Raising a lower bound with T1 and T2 operators, a few at a time: one C–N σ bond and one N–H σ bond of allylamine with its C3–N bond stretched to 2.95 Å

Allylamine (C₃H₇N, SMILES C=CCN, with its heavy atoms numbered from the left), with its C3–N bond stretched from 1.46 to 2.95 Å. Bond lengths in Å: N–H10 1.02. We keep 4 electrons in 4 localized RHF/6-31G* orbitals, and freeze the other 28. Filled in the mean field: 1 = σ(N–H10), 2 = σ(C3–N). Empty: 3 = σ*(C3–N), 4 = σ*(N–H10).

Let a_p and b_p remove an up and a down electron from orbital p, and E_pq = a_p†a_q + b_p†b_q. Then H = Σ h_pq E_pq + ½ Σ (pq|rs) (E_pq E_rs − δ_qr E_ps) is defined by these rounded integrals, with h_pq = h_qp and (pq|rs) = (qp|rs) = (rs|pq). Any others are set to zero. That can drop small repulsion integrals, apart from their mean field, which we add to h. With that and the rounding, this H is only a model of the active space. Energies are in millihartree.
h11 = −2293, h22 = −1445, h33 = −1174, h44 = −1264, h12 = −51, h13 = 9, h14 = −194, h23 = 376, h24 = −21, h34 = 20
(11|11) = 768, (11|22) = 388, (11|33) = 328, (11|44) = 679, (22|22) = 408, (22|33) = 395, (22|44) = 364, (33|33) = 448, (33|44) = 311, (44|44) = 660
(12|12) = 26, (13|13) = 19, (14|14) = 170, (23|23) = 171, (24|24) = 14, (34|34) = 12
(11|12) = 3, (11|13) = 6, (11|14) = 50, (11|23) = −170, (11|24) = 16, (11|34) = 2, (22|12) = 16, (22|13) = −11, (22|14) = 78, (22|23) = −57, (33|12) = 10, (33|13) = −9, (33|14) = 68, (33|23) = 26, (33|34) = 2, (44|13) = 7, (44|14) = 14, (44|23) = −156, (44|24) = 13, (44|34) = 4
(12|13) = −21, (12|14) = 10, (12|23) = −6, (12|24) = 13, (12|34) = −13, (13|14) = −3, (13|23) = −2, (13|24) = −12, (13|34) = 12, (14|23) = −58, (14|24) = −6, (14|34) = 6, (23|24) = −3, (23|34) = −4, (24|34) = −12

E₀ is the lowest energy of this finite-basis H for N↑ = 2 up and N↓ = 2 down electrons. Write u_p = a_p†a_p and d_p = b_p†b_p for the occupations. ⟨H⟩ is linear in the moments, the expectation values of normal-ordered products, which make up the reduced density matrices (RDMs). As H is real, we can take the state to be real, so that a product and its adjoint have the same moment. We also average every state over exchanging up and down, so that ⟨d1⟩ = ⟨u1⟩ and so on. Minimizing ⟨H⟩ over all values of the moments that meet a chosen set of necessary conditions is a semidefinite program, and gives a lower bound (the variational 2-RDM method, or bootstrap).

The N-representability conditions that we impose are:
- Sum rules: ⟨(N↑ − 2)X⟩ = ⟨(N↓ − 2)X⟩ = 0, where X is 1, a_p†a_q or b_p†b_q.
- The square O†O has ⟨O†O⟩ ≥ 0 for every real combination O of the operators in a chosen basis, so that their moment matrix ⟨A†B⟩ is positive semidefinite. It has a block for each way of changing N↑ and N↓, up to exchanging them: a†a (with b†b and 1), a†b, aa, ba, a†a†, a†b†, a and a†. Complete blocks give the P (pair), Q (hole pair) and G (particle–hole) conditions.

For a cubic operator O, the three-body terms cancel in the anticommutator {O†, O} = O†O + OO†, which we take as its square. So ⟨{O†, O}⟩ ≥ 0 is one more condition on the same moments (Erdahl). Cubic operators in the basis get blocks of their own, with entries ⟨{A†, B}⟩. The blocks are a†aa (with b†ba) and b†aa, which if complete give the T2 condition, and aaa and baa, which give T1. As in the T2′ condition, block a†aa can also take linear operators L′ and L″, through ⟨(O + L′)†(O + L′) + (O + L″)(O + L″)†⟩ ≥ 0.

This H is small enough to diagonalize, so we do that first. To make a trial state, we take the main kets of the exact lowest state, and optimize and round their amplitudes. This trial state, which we don't normalize, gives an upper bound. In its kets, pq creates the singlet pair a_p†b_q† + a_q†b_p†, and pp creates a_p†b_p†.
ψ = 1000|11 22⟩ − 427|11 33⟩ + 92|11 23⟩ − 88|22 44⟩ + 40|33 44⟩ − 21|12 34⟩ + 17|11 34⟩ − 12|12 33⟩ + 8|14 23⟩ − 7|22 33⟩ − 7|23 44⟩ − 6|11 24⟩ − 5|11 44⟩ + 5|14 22⟩ − 4|12 44⟩ − 4|13 44⟩ + 3|22 34⟩
Its energy is U ≈ −4892.992, and its correlation energy, counted from its first ket, is 93. The orbitals hold 1.98, 1.68, 0.32 and 0.02 electrons. By the gap we mean U minus the lower bound, and by a gain or loss a rise or fall of the lower bound. We also use E₀ to judge our progress and decide when to stop.

We start with every linear and quadratic operator in the basis. The bound is then −4894.780.

At each step we look for single operators or small groups that would rule out the current minimizer, and shortlist them, mainly by cheap estimates that use ψ. We try each candidate by solving again, and keep the one that raises the bound most per operator. Those that we show or work through are picked afterwards: the winner, and a sample that favours large gains and violations. Choices are made before rounding, and ties or very near ties are broken arbitrarily. Gains, losses and computed bounds follow from the rounded gaps, so a very small gain or loss shows as zero. Moments, matrix entries, weights and other diagnostics are each rounded from unrounded values, so they can disagree in the last digits, or show as zero when small. Numbers are computed in floating point unless they are called proved. Proved bounds are rounded outwards, and the windows between them come from the printed numbers, as do percentages. By the minimizer we mean the optimal moments, taken near their analytic centre if they aren't unique.

In tables, O combines the new operators, and perhaps some already in the basis, so that its square has a negative average at the minimizer.

Steps 1 to 3, showing only what we keep:
step | gap | add | O | ⟨{O†, O}⟩ | in ψ | gain
1 | 1.788 | b1†a4a1, b1†a3a2, b2†a3a1 | b1†a4a1 + 0.6 b1†a3a2 + 0.1 b2†a3a1 | −0.0021 | 0.00048 | 0.422
2 | 1.366 | b1†a4a2 | b1†a3a2 − 0.05 b1†a4a2 | −0.00030 | 0.00012 | 0.196
3 | 1.170 | b3†a2a1 | b1†a4a1 + 0.4 b2†a3a1 − 0.15 b3†a2a1 | −0.00035 | 0.00032 | 0.122

The dual solution is a certificate: it writes ⟨H⟩ as the bound plus nonnegative terms, such as weighted squares. A term's slack is its value in ψ, so the slacks add up to the gap and show where the bound, or ψ, falls short. In a tight certificate, an operator's square can therefore have a large weight only if the operator nearly annihilates ψ. A certificate's split into squares isn't unique, so squares that we quote in different places can come from different splits. If a square averages to −v at the minimizer, forcing it up to zero should raise the bound by about kv²/2, where k is its stiffness. A new operator often gains more than that, since it allows other squares too. One extra solve gives the stiffness of every square: 1/k = gᵀ(∇²Φ)⁻¹g, where g is the gradient of that average with respect to the independent moments, and Φ = −μ Σ log det is the interior-point solver's barrier, summed over the blocks and scalar inequalities, at the central path's point with μ = gap/200.

Step 4. The gap is 1.048. We try 26 candidates, and show 10.
Slack in each block or other part of the certificate, leaving out any that rounds to zero: a†a 0.49, a†b 0.14, ba 0.12, a†b† 0.17, b†aa 0.13.
(a) The minimizer has ⟨u2u4⟩ = 0.0064 (0.0072 in ψ) and ⟨a1†a3†a4a2⟩ = 0.0148 (0.0119 in ψ; coefficient 180 in ⟨H⟩, counting every term with this moment). For A = b2†a4a2, B = b2†a3a1 and C = b2†a4a3,
⟨{A†, A}⟩ = ⟨u2⟩ + ⟨u2u4⟩ − ⟨u2d2⟩ − ⟨u2d4⟩ = 0.0077
⟨{A†, B}⟩ = ⟨a1†a3†a4a2⟩ = 0.0148, ⟨{B†, B}⟩ = ⟨u2⟩ + ⟨u1u3⟩ − ⟨u1d2⟩ − ⟨u2d3⟩ = 0.16
⟨{A†, C}⟩ = −⟨d2a2†a3⟩ + ⟨u4a2†a3⟩ = −0.0770, ⟨{B†, C}⟩ = −⟨u3a1†a4⟩ + ⟨d2a1†a4⟩ = 0.005, ⟨{C†, C}⟩ = ⟨u2⟩ − ⟨u2d3⟩ − ⟨u2d4⟩ + ⟨u3u4⟩ = 0.83
So O = A − 0.1B + 0.1C has ⟨{O†, O}⟩ = −0.00086, against 0.00068 in ψ.
Adding b2†a4a2 and b2†a4a3 would give the enlarged matrix the lowest eigenvalue −0.0017, whose eigenvector's square has stiffness 63000, which suggests a gain of 0.091. They gain 0.129, and separately they gain 0.039 and 0.001.
(b) The minimizer has ⟨u1u3⟩ = 0.1567 (0.1584 in ψ) and ⟨a1†b2†b1a2⟩ = 0.0003 (0.0011 in ψ; coefficient 52 in ⟨H⟩). For A = b1†a3a1, B = b2†a3a2, C = b1†a4a2 and D = b4†a2a1,
⟨{A†, A}⟩ = ⟨u1⟩ + ⟨u1u3⟩ − ⟨u1d1⟩ − ⟨u1d3⟩ = 0.0008
⟨{A†, B}⟩ = −⟨a1†b2†b1a2⟩ = −0.0003, ⟨{B†, B}⟩ = ⟨u2⟩ + ⟨u2u3⟩ − ⟨u2d2⟩ − ⟨u2d3⟩ = 0.0005
⟨{A†, C}⟩ = ⟨a1†a3†a4a2⟩ = 0.015, ⟨{B†, C}⟩ = −⟨a1†b3†b4a2⟩ = −0.010, ⟨{C†, C}⟩ = ⟨u1⟩ − ⟨u1d2⟩ − ⟨u1d4⟩ + ⟨u2u4⟩ = 0.16
⟨{A†, D}⟩ = −⟨a1†b2†b3a4⟩ = −0.031, ⟨{B†, D}⟩ = ⟨a1†b2†b4a3⟩ = 0.021, ⟨{C†, D}⟩ = ⟨a1†b1†b4a4⟩ = −0.09, ⟨{D†, D}⟩ = ⟨u4⟩ + ⟨u1u2⟩ − ⟨u1d4⟩ − ⟨u2d4⟩ = 0.84
So O = A − 0.7B − 0.1C + 0.04D has ⟨{O†, O}⟩ = −0.0029, against 0.00064 in ψ.
Adding b1†a3a1, b2†a3a2 and b4†a2a1 would give eigenvalue −0.0023 and stiffness 83000, so we expect 0.22. They gain 0.287, and separately they gain 0.050, 0.054 and 0.077.
Gains from other candidates: b1†a3a1 → 0.050; b1†a3a1 and b3†a4a1 → 0.116; b1†a3a1 and b4†a2a1 → 0.174; b3†a4a1 → 0.024; b4†a2a1 → 0.077; b4†a4a1 → 0.018; b4†a4a3 → 0.005; b4a2a1 and b3a3a2 → 0.031.
We keep b1†a3a1, b2†a3a2 and b4†a2a1. To see why b1†a3a1 and b4†a2a1 go together, note that b1†a3a1|12 34⟩ = b4†a2a1|11 22⟩ and b1†a3a1|14 23⟩ = −b4†a2a1|11 22⟩. In ψ, |12 34⟩, |14 23⟩ and |11 22⟩ have amplitudes −21, 8 and 1000, so they cancel in b1†a3a1 + 0.029 b4†a2a1. Its square averages to 0.00080 in ψ, against 0.0015 for b1†a3a1 alone. The new certificate has b4†a2a1 in the square of b1†a4a1 + 0.6 b1†a3a1 − 0.43 b2†a3a2 + 0.04 b4†a2a1 + …, with weight 205, and its cross terms with b4†a2a1 supply −15 of the coefficient −24 of ⟨a1†b2†b4a4⟩ in ⟨H⟩.

Step 5. The gap is 0.761. We try 24 candidates.
Slack by part: a†a 0.48, a†b 0.06, ba 0.09, a†b† 0.05, b†aa 0.08.
Terms with most slack, taking at most one from each block: the square of u3 + d3 + 0.85 u2 − 1.85 + … with weight 174 has 0.20; the square of a1†b1 + 0.97 a2†b3 + 0.86 a2†b2 − 0.49 a1†b4 + … with weight 50 has 0.05; the square of b3a3 + 0.77 b3a2 + 0.77 b2a3 + 0.69 b4a3 + … with weight 15 has 0.05.
As a check, we then solve for each operator not yet in block b†aa, with these gains: b1†a2a1 → 0.009; b1†a4a3 → 0.040; b2†a2a1 → 0.005; b2†a4a1 → 0.063; b2†a4a2 → 0.005; b2†a4a3 → 0.005; b3†a3a1 → 0.015; b3†a4a1 → 0.051; b3†a3a2 → 0.018; b3†a4a2 → 0.007; b3†a4a3 → 0.004; b4†a3a1 → 0.025; b4†a4a1 → 0.029; b4†a3a2 → 0.017; b4†a4a2 → 0.016; b4†a4a3 → 0.019.
The best of these is also the best of our candidates. We keep b2†a4a1, which takes two electrons from σ(N–H10) and σ*(N–H10) and puts one into σ(C3–N). Note that b2†a4a1|11 34⟩ = −b3†a2a1|11 22⟩. These kets have amplitudes 17 and 1000 in ψ, so they cancel in b2†a4a1 + 0.017 b3†a2a1. Its square averages to 0.000085 in ψ, against 0.00032 for b2†a4a1 alone. The new certificate has b2†a4a1 in the square of b2†a4a1 + 0.67 b2†a3a2 − 0.6 b1†a3a2 − 0.18 b1†a4a1 + 0.03 b3†a2a1 + …, with weight 361, and its cross terms with b2†a4a1 supply −132 of the coefficient −204 of ⟨a1†a2⟩ in ⟨H⟩.

Step 6. The gap is 0.698. We try 24 candidates, and show 9.
(a) The minimizer has ⟨d2a2†a4⟩ = −0.0071 (−0.0049 in ψ; coefficient 0 in ⟨H⟩). For A = b4†a3a2, B = b2†a3a2 and C = b1†a3a1,
⟨{A†, A}⟩ = ⟨u4⟩ + ⟨u2u3⟩ − ⟨u2d4⟩ − ⟨u3d4⟩ = 0.00012
⟨{A†, B}⟩ = ⟨a2†a4⟩ − ⟨d2a2†a4⟩ − ⟨d3a2†a4⟩ = 0.00006, ⟨{B†, B}⟩ = ⟨u2⟩ + ⟨u2u3⟩ − ⟨u2d2⟩ − ⟨u2d3⟩ = 0.00085
⟨{A†, C}⟩ = −⟨a1†b2†b1a4⟩ = 0.00028, ⟨{B†, C}⟩ = −⟨a1†b2†b1a2⟩ = −0.00119, ⟨{C†, C}⟩ = ⟨u1⟩ + ⟨u1u3⟩ − ⟨u1d1⟩ − ⟨u1d3⟩ = 0.00193
So O = A − 0.9B − 0.6C has ⟨{O†, O}⟩ = −0.00023, against 0.00020 in ψ.
Adding b4†a3a2 would give eigenvalue −0.00017 and stiffness 250000, so we expect 0.004. It gains 0.010.
(b) The minimizer has ⟨a2†b4†b3a4⟩ = 0.0013 (0.0000 in ψ; coefficient −48 in ⟨H⟩) and ⟨a2†b4†b2a4⟩ = −0.0012 (−0.0002 in ψ; coefficient 28 in ⟨H⟩). For A = b2†b4a1, B = a2†a4a1 and C = a3†a4a1,
⟨{A†, A}⟩ = ⟨u2⟩ − ⟨u1d2⟩ + ⟨u1d4⟩ − ⟨u2u4⟩ = 0.0006
⟨{A†, B}⟩ = ⟨a2†b4†b2a4⟩ = −0.0012, ⟨{B†, B}⟩ = ⟨u2⟩ − ⟨u1u2⟩ + ⟨u1u4⟩ − ⟨u2u4⟩ = 0.0013
⟨{A†, C}⟩ = ⟨a2†b4†b3a4⟩ = 0.0013, ⟨{B†, C}⟩ = ⟨a2†a3⟩ − ⟨u1a2†a3⟩ − ⟨u4a2†a3⟩ = 0, ⟨{C†, C}⟩ = ⟨u3⟩ − ⟨u1u3⟩ + ⟨u1u4⟩ − ⟨u3u4⟩ = 0.0013
So O = A + 0.6B − 0.6C has ⟨{O†, O}⟩ = −0.0015, against 0.0010 in ψ.
Adding a2†a4a1, a3†a4a1 and b2†b4a1 would give eigenvalue −0.00089 and stiffness 110000, so we expect 0.044. They gain 0.030, though none of them helps alone.
(c) The minimizer has ⟨a2†b4†b2a4⟩ = −0.0012 (−0.0002 in ψ; coefficient 28 in ⟨H⟩) and ⟨u3d4⟩ = 0.0032 (0.0027 in ψ). For A = b4†a4a3 and B = b2†a3a2,
⟨{A†, A}⟩ = ⟨u4⟩ + ⟨u3u4⟩ − ⟨u3d4⟩ − ⟨u4d4⟩ = 0.0002
⟨{A†, B}⟩ = ⟨a2†b4†b2a4⟩ = −0.0012, ⟨{B†, B}⟩ = ⟨u2⟩ + ⟨u2u3⟩ − ⟨u2d2⟩ − ⟨u2d3⟩ = 0.0009
So O = A + 0.8B has ⟨{O†, O}⟩ = −0.0011, against 0.00033 in ψ.
Adding b4†a4a3 would give eigenvalue −0.0010 and stiffness 130000, so we expect 0.065. It gains 0.061.
Gains from other candidates: b1†a2a1 → 0.017; b2†a4a3, b3†a3a2 and b4†a4a3 → 0.131; b3†a4a2 → 0.027; b3†a4a3 → 0.027; b4a2a1, b2a4a1 and b3a4a1 → 0.050; b4a2a1, b2a4a1 and b3a3a2 → 0.051.
We keep b4†a4a3, which takes two electrons from σ*(C3–N) and σ*(N–H10) and puts one into σ*(N–H10).

Step 7. The gap is 0.637. We try 24 candidates, and show 13.
(a) The minimizer has ⟨u3u4⟩ = 0.00120 (0.00143 in ψ) and ⟨u2d3⟩ = 0.0084 (0.0079 in ψ). For A = b4†a4a3, B = b2†a3a2 and C = b3†a4a3,
⟨{A†, A}⟩ = ⟨u4⟩ + ⟨u3u4⟩ − ⟨u3d4⟩ − ⟨u4d4⟩ = 0.00032
⟨{A†, B}⟩ = ⟨a2†b4†b2a4⟩ = −0.00039, ⟨{B†, B}⟩ = ⟨u2⟩ + ⟨u2u3⟩ − ⟨u2d2⟩ − ⟨u2d3⟩ = 0.00092
⟨{A†, C}⟩ = ⟨a3†a4⟩ − ⟨d3a3†a4⟩ − ⟨d4a3†a4⟩ = −0.00094, ⟨{B†, C}⟩ = ⟨a2†b3†b2a4⟩ = −0.00090, ⟨{C†, C}⟩ = ⟨u3⟩ + ⟨u3u4⟩ − ⟨u3d3⟩ − ⟨u3d4⟩ = 0.0074
So O = A + 0.6B + 0.2C has ⟨{O†, O}⟩ = −0.00011, against 0.00016 in ψ.
Adding b3†a4a3 would give eigenvalue −0.00027 and stiffness 480000, so we expect 0.017. It gains 0.045.
(b) The minimizer has ⟨d1a2†a4⟩ = −0.007 (−0.004 in ψ; coefficient 64 in ⟨H⟩). For A = b2†a4a1, B = b4†a4a3, C = b4†a4a1 and D = b3†a2a1,
⟨{A†, A}⟩ = ⟨u2⟩ + ⟨u1u4⟩ − ⟨u1d2⟩ − ⟨u2d4⟩ = 0.000381
⟨{A†, B}⟩ = −⟨a1†b4†b2a3⟩ = −0.000215, ⟨{B†, B}⟩ = ⟨u4⟩ + ⟨u3u4⟩ − ⟨u3d4⟩ − ⟨u4d4⟩ = 0.000317
⟨{A†, C}⟩ = ⟨a2†a4⟩ − ⟨d1a2†a4⟩ − ⟨d4a2†a4⟩ = 0.000106, ⟨{B†, C}⟩ = ⟨u4a1†a3⟩ − ⟨d4a1†a3⟩ = 0.000279, ⟨{C†, C}⟩ = ⟨u4⟩ + ⟨u1u4⟩ − ⟨u1d4⟩ − ⟨u4d4⟩ = 0.00107
⟨{A†, D}⟩ = −⟨a2†b2†b4a3⟩ = −0.0132, ⟨{B†, D}⟩ = 0, ⟨{C†, D}⟩ = −⟨a2†b4†b3a4⟩ = −0.0013, ⟨{D†, D}⟩ = ⟨u3⟩ + ⟨u1u2⟩ − ⟨u1d3⟩ − ⟨u2d3⟩ = 0.83
So O = A + 0.8B − 0.3C + 0.016D has ⟨{O†, O}⟩ = −0.000059, against 0.000059 in ψ.
Adding b4†a4a1 would give eigenvalue −0.00019 and stiffness 880000, so we expect 0.016. It gains 0.046.
Gains from other candidates: b1†a4a3 → 0.029; b2†a2a1 → 0.012; b2†a4a2 → 0.026; b3†a4a1 → 0.017; b3†a3a2 → 0.037; b3†a4a2 → 0.041; b4†a3a2 → 0.002; b2a2a1, b4a2a1 and b3a4a1 → 0.020; b3a2a1, b4a2a1 and b3a4a1 → 0.022; b4a2a1 and b3a4a1 → 0.012; b4a2a1, b3a4a1 and b4a4a2 → 0.016.
We keep b4†a4a1, which takes two electrons from σ(N–H10) and σ*(N–H10) and puts one into σ*(N–H10). The new certificate has b4†a4a1 in the square of b1†a4a1 − 0.86 b2†a3a2 − 0.38 b2†a4a1 + 0.3 b4†a4a1 + …, with weight 281, and its cross terms with b4†a4a1 supply all of the coefficient 64 of ⟨d1a2†a4⟩ in ⟨H⟩.

Step 8. The gap is 0.591. We try 23 candidates, and show 8.
add | lowest eigenvector of the enlarged matrix | eigenvalue −v | eigenvector's square in ψ | k | kv²/2 | gain
b1†a2a1, b2†a2a1, b4†a3a1 | 0.7 b1†a2a1 + 0.6 b2†a2a1 + 0.3 b2†a3a2 + 0.2 b1†a3a1 + … | −0.00091 | 0.000054 | 70000 | 0.029 | 0.071
b1†a4a3 | 0.6 b1†a3a1 − 0.4 b2†a3a2 + 0.4 b4†a4a3 − 0.018 b1†a4a3 + … | −0.00025 | 0.000077 | 1400000 | 0.044 | 0.040
b2†a4a3 | 0.5 b4†a4a3 + 0.5 b2†a4a1 + 0.4 b2†a3a2 + 0.014 b2†a4a3 + … | −0.00011 | 0.000078 | 1200000 | 0.007 | 0.017
b3†a4a1 | 0.7 b3†a4a1 − 0.5 b4†a4a3 − 0.5 b1†a3a1 − 0.2 b1†a4a1 + … | −0.00051 | 0.00010 | 72000 | 0.009 | 0.019
b3†a3a2 | 0.7 b4†a4a3 − 0.5 b3†a3a2 − 0.3 b1†a3a2 + 0.3 b1†a3a1 + … | −0.00058 | 0.00024 | 73000 | 0.012 | 0.024
b3†a4a2 | 0.6 b2†a4a1 + 0.6 b4†a4a3 + 0.3 b2†a3a2 + 0.04 b3†a4a2 + … | −0.00014 | 0.000079 | 860000 | 0.008 | 0.020
b4†a4a2 | 0.6 b2†a3a2 − 0.5 b1†a3a2 − 0.3 b1†a4a1 + 0.3 b4†a4a2 + … | −0.00019 | 0.00016 | 350000 | 0.006 | 0.015
b2a4a2, b1a4a3, b2a4a3 | 0.7 b1a4a3 + 0.7 b2a4a3 − 0.2 b2a4a2 | −0.00052 | 0.00013 | 160000 | 0.022 | 0.022
We keep b1†a4a3, which takes two electrons from σ*(C3–N) and σ*(N–H10) and puts one into σ(N–H10).

Step 9. The gap is 0.551. We try 23 candidates, and show 9.
Terms with most slack: the square of u3 + d3 + 0.96 a2†a3 − 1.82 + … with weight 128 has 0.21; the square of a2†b2 + 0.98 a1†b1 + 0.8 a2†b3 − 0.41 a3†b3 + … with weight 66 has 0.07; the square of b1†a3a1 + 0.92 b4†a4a3 + 0.37 b1†a3a2 − 0.35 b2†a4a1 + … with weight 245 has 0.05.
add | eigenvector | −v | in ψ | k | kv²/2 | gain
b1†a2a1 | 0.7 b1†a2a1 + 0.5 b1†a3a2 + 0.3 b1†a3a1 + 0.3 b1†a4a1 + … | −0.00052 | 0.000066 | 98000 | 0.013 | 0.034
b2†a2a1 | 0.7 b2†a2a1 + 0.4 b2†a3a2 − 0.4 b4†a4a1 − 0.3 b4†a4a3 + … | −0.00032 | 0.000084 | 180000 | 0.009 | 0.028
b2†a4a2 | 0.7 b4†a4a3 + 0.5 b2†a3a2 + 0.3 b4†a4a1 − 0.2 b2†a4a2 + … | −0.00020 | 0.000090 | 540000 | 0.011 | 0.018
b2†a4a3 | 0.8 b4†a4a3 + 0.4 b2†a3a2 + 0.3 b4†a4a1 + 0.018 b2†a4a3 + … | −0.00019 | 0.000091 | 920000 | 0.017 | 0.024
b3†a4a1 | 0.7 b3†a4a1 − 0.6 b4†a4a3 − 0.4 b1†a3a1 + 0.1 b2†a4a1 + … | −0.00049 | 0.000068 | 70000 | 0.008 | 0.024
b3†a3a2, b3†a4a2 | 0.7 b4†a4a3 − 0.6 b3†a3a2 + 0.3 b4†a4a1 + 0.2 b2†a3a2 + … | −0.00082 | 0.000071 | 75000 | 0.025 | 0.063
b3†a4a3 | 0.8 b4†a4a3 + 0.4 b2†a4a1 + 0.3 b4†a4a1 + 0.2 b3†a4a3 + … | −0.00029 | 0.00012 | 550000 | 0.023 | 0.038
b4†a4a2 | 0.7 b2†a3a2 + 0.5 b4†a4a2 − 0.5 b4†a4a3 − 0.2 b1†a3a2 + … | −0.00031 | 0.00027 | 66000 | 0.003 | 0.011
b2a4a2, b1a4a3, b2a4a3 | 0.7 b1a4a3 + 0.7 b2a4a3 − 0.1 b2a4a2 | −0.00037 | 0.00013 | 160000 | 0.011 | 0.013
We keep b3†a4a3, which takes two electrons from σ*(C3–N) and σ*(N–H10) and puts one into σ*(C3–N).

Step 10. The gap is 0.513. We try 23 candidates, and show 7.
Slack by part: a†a 0.30, a†b 0.07, ba 0.03, a†b† 0.03, b†aa 0.08.
add | eigenvector | −v | in ψ | k | kv²/2 | gain
b3†a4a1 | 0.7 b3†a4a1 − 0.4 b1†a3a1 − 0.4 b4†a4a3 + 0.3 b2†a4a1 + … | −0.00053 | 0.000057 | 79000 | 0.011 | 0.071
b3†a3a2 | 0.7 b4†a4a3 − 0.6 b3†a3a2 − 0.2 b1†a3a2 + 0.2 b3†a4a3 + … | −0.00072 | 0.00010 | 57000 | 0.015 | 0.032
b4†a4a2 | 0.7 b2†a3a2 + 0.6 b4†a4a2 + 0.3 b4†a4a1 + 0.2 b3†a4a3 + … | −0.00070 | 0.00014 | 58000 | 0.014 | 0.015
b2a2a1, b4a2a1, b3a4a1 | 0.8 b4a2a1 − 0.6 b3a4a1 + 0.015 b2a2a1 | −0.00042 | 0.00028 | 55000 | 0.005 | 0.004
b4a2a1, b2a3a1, b3a4a1 | 0.8 b4a2a1 − 0.6 b3a4a1 + 0.2 b2a3a1 | −0.00050 | 0.00030 | 53000 | 0.007 | 0.006
b4a2a1, b3a3a1, b3a4a1 | 0.8 b4a2a1 − 0.6 b3a4a1 − 0.03 b3a3a1 | −0.00041 | 0.00029 | 56000 | 0.005 | 0.004
b4a2a1, b4a3a1, b3a4a1 | 0.7 b3a4a1 − 0.7 b4a2a1 − 0.3 b4a3a1 | −0.00049 | 0.00013 | 27000 | 0.003 | 0.003
We keep b3†a4a1, which takes two electrons from σ(N–H10) and σ*(N–H10) and puts one into σ*(C3–N). Since b3†a4a1 takes an electron from the nearly empty σ*(N–H10), and its adjoint puts an electron into the nearly full σ(N–H10), both nearly annihilate ψ, and its square averages to only 0.0002 there. The new certificate has b3†a4a1 in the square of b2†a4a1 + 0.43 b3†a4a1 + 0.26 b1†a3a2 + 0.16 b2†a3a2 + …, with weight 677, and its cross terms with b3†a4a1 supply 588 of the coefficient 1504 of ⟨a2†a3⟩ in ⟨H⟩.

Step 11. The gap is 0.442. We try 22 candidates, and show 6.
add | eigenvector | −v | in ψ | k | kv²/2 | gain
b2†a2a1 | 0.8 b2†a2a1 + 0.5 b2†a4a1 − 0.3 b1†a3a1 + 0.2 b3†a4a1 + … | −0.00042 | 0.000047 | 130000 | 0.011 | 0.021
b4†a4a2 | 0.6 b2†a3a2 + 0.6 b4†a4a2 + 0.3 b4†a4a1 + 0.3 b3†a4a3 + … | −0.00063 | 0.00011 | 70000 | 0.014 | 0.024
b2a2a1, b4a2a1, b3a4a1 | 0.8 b4a2a1 − 0.6 b3a4a1 + 0.016 b2a2a1 | −0.00030 | 0.00027 | 60000 | 0.003 | 0.003
b4a2a1, b2a3a1, b3a4a1 | 0.8 b4a2a1 − 0.6 b3a4a1 + 0.2 b2a3a1 | −0.00037 | 0.00031 | 61000 | 0.004 | 0.004
b4a2a1, b4a3a1, b3a4a1 | 0.7 b4a2a1 − 0.6 b3a4a1 + 0.3 b4a3a1 | −0.00039 | 0.00012 | 28000 | 0.002 | 0.002
b4a2a1, b3a4a1 | 0.8 b4a2a1 − 0.5 b3a4a1 | −0.00010 | 0.00039 | 66000 | <0.001 | 0.000
We keep b4†a4a2, which takes two electrons from σ(C3–N) and σ*(N–H10) and puts one into σ*(N–H10). The new certificate has b4†a4a2 in the square of b1†a3a2 − 0.4 b4†a4a2 + 0.31 b2†a4a1 − 0.27 b2†a3a2 + …, with weight 140, and its cross terms with b4†a4a2 supply −31 of the coefficient −48 of ⟨a2†b4†b3a4⟩ in ⟨H⟩.

Step 12. The gap is 0.418. We try 20 candidates, and show 8.
(a) For A = b3a2a1, B = b2a2a1 and C = b2a4a2,
⟨{A†, A}⟩ = 1 − ⟨u1⟩ − ⟨u2⟩ − ⟨u3⟩ + ⟨u1u2⟩ + ⟨u1d3⟩ + ⟨u2d3⟩ = 0.00717
⟨{A†, B}⟩ = −⟨a2†a3⟩ + ⟨d1a2†a3⟩ + ⟨d2a2†a3⟩ = 0.0772, ⟨{B†, B}⟩ = 1 − ⟨u1⟩ − 2⟨u2⟩ + ⟨u1u2⟩ + ⟨u1d2⟩ + ⟨u2d2⟩ = 0.825
⟨{A†, C}⟩ = −⟨a1†b3†b2a4⟩ = 0.0046, ⟨{B†, C}⟩ = ⟨a1†a4⟩ − ⟨u2a1†a4⟩ − ⟨d2a1†a4⟩ = −0.005, ⟨{C†, C}⟩ = 1 − 2⟨u2⟩ − ⟨u4⟩ + ⟨u2u4⟩ + ⟨u2d2⟩ + ⟨u2d4⟩ = 0.16
So O = A − 0.1B − 0.03C has ⟨{O†, O}⟩ = −0.00018, against 0.00011 in ψ.
Adding b2a2a1, b3a2a1 and b2a4a2 would give eigenvalue −0.00021 and stiffness 300000, so we expect 0.007. They gain 0.006, though none of them helps alone.
(b) The minimizer has ⟨a1†b3†b2a4⟩ = −0.0046 (−0.0030 in ψ; coefficient −232 in ⟨H⟩) and ⟨a2†b3†b2a3⟩ = 0.00718 (0.00740 in ψ; coefficient 342 in ⟨H⟩). For A = b3†a4a3, B = b2†a4a2, C = b2†a4a3 and D = b2†a3a1,
⟨{A†, A}⟩ = ⟨u3⟩ + ⟨u3u4⟩ − ⟨u3d3⟩ − ⟨u3d4⟩ = 0.00717
⟨{A†, B}⟩ = −⟨a2†b3†b2a3⟩ = −0.00718, ⟨{B†, B}⟩ = ⟨u2⟩ + ⟨u2u4⟩ − ⟨u2d2⟩ − ⟨u2d4⟩ = 0.0088
⟨{A†, C}⟩ = ⟨a2†a3⟩ − ⟨d3a2†a3⟩ − ⟨d4a2†a3⟩ = 0.0772, ⟨{B†, C}⟩ = −⟨d2a2†a3⟩ + ⟨u4a2†a3⟩ = −0.0772, ⟨{C†, C}⟩ = ⟨u2⟩ − ⟨u2d3⟩ − ⟨u2d4⟩ + ⟨u3u4⟩ = 0.825
⟨{A†, D}⟩ = ⟨a1†b3†b2a4⟩ = −0.0046, ⟨{B†, D}⟩ = ⟨a1†a3†a4a2⟩ = 0.0133, ⟨{C†, D}⟩ = −⟨u3a1†a4⟩ + ⟨d2a1†a4⟩ = 0.005, ⟨{D†, D}⟩ = ⟨u2⟩ + ⟨u1u3⟩ − ⟨u1d2⟩ − ⟨u2d3⟩ = 0.157
So O = A − 0.6B − 0.15C + 0.1D has ⟨{O†, O}⟩ = −0.00064, against 0.00056 in ψ.
Adding b2†a4a2 and b2†a4a3 would give eigenvalue −0.00079 and stiffness 360000, so we expect 0.11. They gain 0.195, and separately they gain 0.008 and 0.033.
Gains from other candidates: b2†a2a1 → 0.031; b2†a4a2 → 0.008; b2†a4a3 → 0.033; b3†a3a1 → 0.008; b3†a4a2 → 0.018; b2a2a1, b3a2a1 and b2a4a3 → 0.005.
We keep b2†a4a2 and b2†a4a3. Note that (b3†a4a3)†|11 23⟩ = (b2†a4a3)†|11 22⟩. These kets have amplitudes 92 and 1000 in ψ, so they cancel in the adjoint of b3†a4a3 − 0.092 b2†a4a3. Its square averages to 0.00012 in ψ, against 0.0071 for b3†a4a3 alone. The new certificate has b2†a4a3 in the square of b3†a4a3 − 0.75 b2†a4a2 − 0.6 b1†a3a2 − 0.17 b2†a4a3 + …, with weight 185, and its cross terms with b2†a4a3 supply −47 of the coefficient −228 of ⟨d2a2†a3⟩ in ⟨H⟩.

Step 13. The gap is 0.223. We try 15 candidates, and show 8.
add | eigenvector | −v | in ψ | k | kv²/2 | gain
b2†a2a1 | 0.7 b2†a2a1 − 0.3 b1†a3a1 − 0.3 b2†a4a2 + 0.3 b2†a3a1 + … | −0.00039 | 0.000027 | 150000 | 0.011 | 0.021
b3†a3a1 | 0.5 b3†a3a1 − 0.4 b2†a3a2 − 0.4 b3†a4a3 + 0.3 b2†a4a1 + … | −0.00018 | 0.000029 | 260000 | 0.004 | 0.010
b3†a3a2 | 0.6 b3†a3a2 + 0.5 b3†a4a3 − 0.3 b3†a4a1 − 0.3 b4†a4a1 + … | −0.00012 | 0.000020 | 310000 | 0.002 | 0.006
b3†a4a2 | 0.6 b3†a4a3 − 0.5 b2†a4a2 − 0.4 b4†a4a1 − 0.3 b3†a4a2 + … | −0.00047 | 0.000078 | 91000 | 0.010 | 0.022
b4†a3a1 | 0.7 b4†a4a2 + 0.5 b2†a4a2 + 0.3 b2†a3a2 − 0.06 b4†a3a1 + … | −0.00020 | 0.000013 | 830000 | 0.017 | 0.020
b4†a3a2 | 0.6 b4†a3a2 − 0.4 b4†a4a3 − 0.4 b2†a3a2 − 0.4 b3†a4a3 + … | −0.00010 | 0.000013 | 800000 | 0.004 | 0.007
b3a2a1, b3a3a1, b4a3a2 | 0.9 b3a2a1 − 0.4 b4a3a2 + 0.2 b3a3a1 | −0.00012 | 0.00012 | 200000 | 0.001 | 0.002
b4a3a2, b2a4a2, b2a4a3 | 0.9 b2a4a3 − 0.3 b4a3a2 − 0.2 b2a4a2 | −0.000071 | 0.00014 | 180000 | <0.001 | 0.001
We keep b3†a4a2, which takes two electrons from σ(C3–N) and σ*(N–H10) and puts one into σ*(C3–N). Note that (b2†a4a2)†|11 23⟩ = (b3†a4a2)†|11 33⟩. These kets have amplitudes 92 and −427 in ψ, so they cancel in the adjoint of b2†a4a2 + 0.22 b3†a4a2. Its square averages to 0.0016 in ψ, against 0.0085 for b2†a4a2 alone.

Step 14. The gap is 0.201. We try 13 candidates, and show 6.
Terms with most slack: the square of a1†a4 + b1†b4 − 0.18 a2†a3 − 0.2 + … with weight 406 has 0.06; the square of b3a3 + 0.39 b2a2 + 0.3 b4a3 + 0.3 b3a4 + … with weight 117 has 0.032; the square of a2†b2† + 0.39 a3†b3† − 0.16 a2†b3† − 0.16 a3†b2† + … with weight 225 has 0.029.
add | eigenvector | −v | in ψ | k | kv²/2 | gain
b1†a2a1 | 0.7 b1†a2a1 − 0.6 b2†a3a2 − 0.2 b1†a4a1 − 0.2 b3†a4a3 + … | −0.00012 | 0.000008 | 530000 | 0.004 | 0.010
b3†a3a1 | 0.6 b4†a4a2 − 0.4 b3†a3a1 + 0.4 b4†a4a1 + 0.3 b2†a4a2 + … | −0.00010 | 0.000023 | 340000 | 0.002 | 0.006
b3†a3a2, b4†a3a1 | 0.6 b3†a3a2 − 0.6 b4†a4a2 + 0.3 b3†a4a3 − 0.2 b2†a4a2 + … | −0.00035 | 0.000013 | 97000 | 0.006 | 0.030
b4†a3a1 | 0.7 b4†a4a2 + 0.5 b2†a4a2 + 0.3 b2†a3a2 − 0.06 b4†a3a1 + … | −0.00017 | 0.000019 | 880000 | 0.013 | 0.018
b4†a3a2 | 0.6 b4†a3a2 − 0.4 b4†a4a3 − 0.3 b2†a3a2 − 0.3 b3†a4a3 + … | −0.00011 | 0.000022 | 670000 | 0.004 | 0.010
b2a4a1, b4a4a1, b1a4a2 | 0.7 b2a4a1 − 0.5 b1a4a2 − 0.5 b4a4a1 | −0.000011 | 0.000043 | 4200000 | <0.001 | 0.001
We keep b4†a3a1, which takes two electrons from σ(N–H10) and σ*(C3–N) and puts one into σ*(N–H10). Note that b4†a4a2|12 34⟩ = b4†a3a1|11 33⟩ and b4†a4a2|14 23⟩ = −b4†a3a1|11 33⟩. In ψ, |12 34⟩, |14 23⟩ and |11 33⟩ have amplitudes −21, 8 and −427, so they cancel in b4†a4a2 − 0.068 b4†a3a1. Its square averages to 0.00080 in ψ, against 0.0017 for b4†a4a2 alone.

Step 15. The gap is 0.183. We try 7 candidates, and show 5.
add | eigenvector | −v | in ψ | k | kv²/2 | gain
b3†a3a2 | 0.7 b3†a3a2 − 0.7 b4†a4a2 + 0.2 b1†a3a1 − 0.1 b4†a4a1 + … | −0.00030 | 0.000006 | 59000 | 0.003 | 0.012
b1†a2a1 | 0.7 b1†a2a1 − 0.5 b2†a3a2 − 0.2 b3†a4a3 − 0.2 b1†a4a1 + … | −0.000091 | 0.000012 | 650000 | 0.003 | 0.012
b2†a2a1 | 0.5 b2†a2a1 − 0.4 b2†a4a1 + 0.4 b4†a4a2 − 0.3 b1†a4a1 + … | −0.000025 | 0.0000070 | 1600000 | 0.001 | 0.003
b3†a3a1 | 0.6 b4†a4a1 − 0.5 b3†a3a1 − 0.3 b2†a4a1 + 0.3 b4†a4a2 + … | −0.00010 | 0.000036 | 110000 | 0.001 | 0.004
b4†a3a2 | 0.7 b4†a3a2 − 0.4 b4†a4a3 − 0.4 b3†a4a3 + 0.3 b2†a4a2 + … | −0.000067 | 0.000018 | 600000 | 0.001 | 0.004
We keep b3†a3a2, which takes two electrons from σ(C3–N) and σ*(C3–N) and puts one into σ*(C3–N).

Step 16. The gap is 0.171. We try 5 candidates, and show 4.
The minimizer has ⟨u2d4⟩ = 0.0080 (0.0069 in ψ). For A = b1†a2a1, B = b3†a3a2 and C = b4†a4a2,
⟨{A†, A}⟩ = ⟨u1⟩ + ⟨u1u2⟩ − ⟨u1d1⟩ − ⟨u1d2⟩ = 0.00021
⟨{A†, B}⟩ = ⟨a1†b3†b1a3⟩ = −0.00023, ⟨{B†, B}⟩ = ⟨u3⟩ + ⟨u2u3⟩ − ⟨u2d3⟩ − ⟨u3d3⟩ = 0.00097
⟨{A†, C}⟩ = ⟨a1†b4†b1a4⟩ = 0.00054, ⟨{B†, C}⟩ = −⟨a3†b4†b3a4⟩ = −0.00128, ⟨{C†, C}⟩ = ⟨u4⟩ + ⟨u2u4⟩ − ⟨u2d4⟩ − ⟨u4d4⟩ = 0.00181
So O = A − 0.9B − 0.9C has ⟨{O†, O}⟩ = −0.00017, against 0.000001 in ψ.
Adding b1†a2a1 would give eigenvalue −0.00010 and stiffness 4100000, so we expect 0.021. It gains 0.028.
Gains from other candidates: b2†a2a1 → 0.005; b3†a3a1 → 0.002; b4†a3a2 → 0.001.
We keep b1†a2a1, which takes two electrons from σ(N–H10) and σ(C3–N) and puts one into σ(N–H10). The new certificate has b1†a2a1 in the square of b1†a2a1 − 0.81 b3†a3a2 + 0.45 b1†a3a1 − 0.39 b4†a4a3 + …, with weight 279, and its cross terms with b1†a2a1 supply −253 of the coefficient −680 of ⟨d1a2†a3⟩ in ⟨H⟩.

Step 17. The gap is 0.143. We try 3 candidates.
Terms with most slack: the square of a1†a4 + b1†b4 − 0.19 a2†a3 − 0.24 + … with weight 345 has 0.050; the square of a2†b2† + 0.39 a3†b3† − 0.18 a2†b3† − 0.18 a3†b2† + … with weight 277 has 0.042; the square of b3a3 − 0.46 b4a4 + 0.39 b2a2 + 0.18 b3a2 + … with weight 105 has 0.019.
As a check, we then solve for each operator not yet in block b†aa, with these gains: b2†a2a1 → 0.003; b3†a3a1 → 0.002; b4†a3a2 → 0.002.
The best of these is also the best of our candidates. We keep b2†a2a1, which takes two electrons from σ(N–H10) and σ(C3–N) and puts one into σ(C3–N).

Step 18. The gap is 0.140. We try 2 candidates.
Slack by part: a†a 0.047, a†b 0.001, ba 0.019, a†b† 0.055, b†aa 0.018.
Gains from some candidates: b3†a3a1 → 0.002; b4†a3a2 → 0.001.
We keep b3†a3a1, which takes two electrons from σ(N–H10) and σ*(C3–N) and puts one into σ*(C3–N).

At step 18 we also tried adding many operators at once and pruning them, but got no better small group. With 23 operators added, the bound is −4893.130 and the gap is 0.138. We stop here, after trying one more step and undoing it, because its best candidate, b4†a3a2, would gain only 0.001. Adding many operators at once and pruning them gives no better small group.

To judge what completing one block would gain, we can add up kv²/2 over the negative eigenvectors that it would have at the last minimizer:
block | lowest eigenvalue | Σ kv²/2 | gain
a†aa | −0.00068 | 0.12 | 0.103
b†aa | −0.000024 | <0.001 | 0.001
aaa | 0 | 0 | 0.000
baa | −0.000024 | <0.001 | 0.001
Completing every cubic block would leave a gap of 0.034.

To see which of the first 17 choices still matter, we take each out of the final basis in turn:
operators | gain when added | loss if removed now
b1†a4a1, b1†a3a2, b2†a3a1 | 0.422 | 0.012
b1†a4a2 | 0.196 | 0.010
b3†a2a1 | 0.122 | 0.004
b1†a3a1, b2†a3a2, b4†a2a1 | 0.287 | 0.084
b2†a4a1 | 0.063 | 0.003
b4†a4a3 | 0.061 | 0.004
b4†a4a1 | 0.046 | 0.001
b1†a4a3 | 0.040 | 0.014
b3†a4a3 | 0.038 | 0.007
b3†a4a1 | 0.071 | 0.006
b4†a4a2 | 0.024 | 0.002
b2†a4a2, b2†a4a3 | 0.195 | 0.012
b3†a4a2 | 0.022 | 0.003
b4†a3a1 | 0.018 | 0.013
b3†a3a2 | 0.012 | 0.020
b1†a2a1 | 0.028 | 0.007
b2†a2a1 | 0.003 | 0.003

The sum-of-squares certificate for the conditions that we chose, rounded to rational numbers and verified in exact arithmetic, proves E₀ ≥ −4893.130. These are some of its main squares:
weight | operator | slack
275 | a2†b2† + 0.39 a3†b3† − 0.18 a2†b3† − 0.18 a3†b2† + … | 0.040
116 | b3a3 + 0.39 b2a2 + 0.16 b3a2 + 0.16 b2a3 + … | 0.017
489 | b3†a4a1 + 0.58 b2†a4a1 − 0.52 b4†a4a3 + 0.48 b1†a3a1 + … | 0.005
339 | b1†a3a1 − 0.46 b2†a3a2 − 0.31 b2†a4a2 + 0.31 b3†a4a3 + … | 0.003
305 | b1†a4a1 − 0.57 b3†a4a3 + 0.37 b2†a4a2 + 0.36 b4†a4a3 + … | 0.004
253 | b1†a2a1 − 0.74 b3†a3a2 + 0.46 b2†a2a1 + 0.34 b2†a4a1 + … | 0.005
Since b2†a4a1 takes an electron from the nearly empty σ*(N–H10), and its adjoint puts an electron into the nearly full σ(N–H10), both nearly annihilate ψ, and its square averages to only 0.0003 there.

With the trial state, we have proved −4893.130 ≤ E₀ ≤ −4892.991, a window of 0.139, or 0.15% of ψ's correlation energy. Our earlier diagonalization gave E₀ ≈ −4893.021, so the lower bound is off by 0.109 and the upper by 0.030.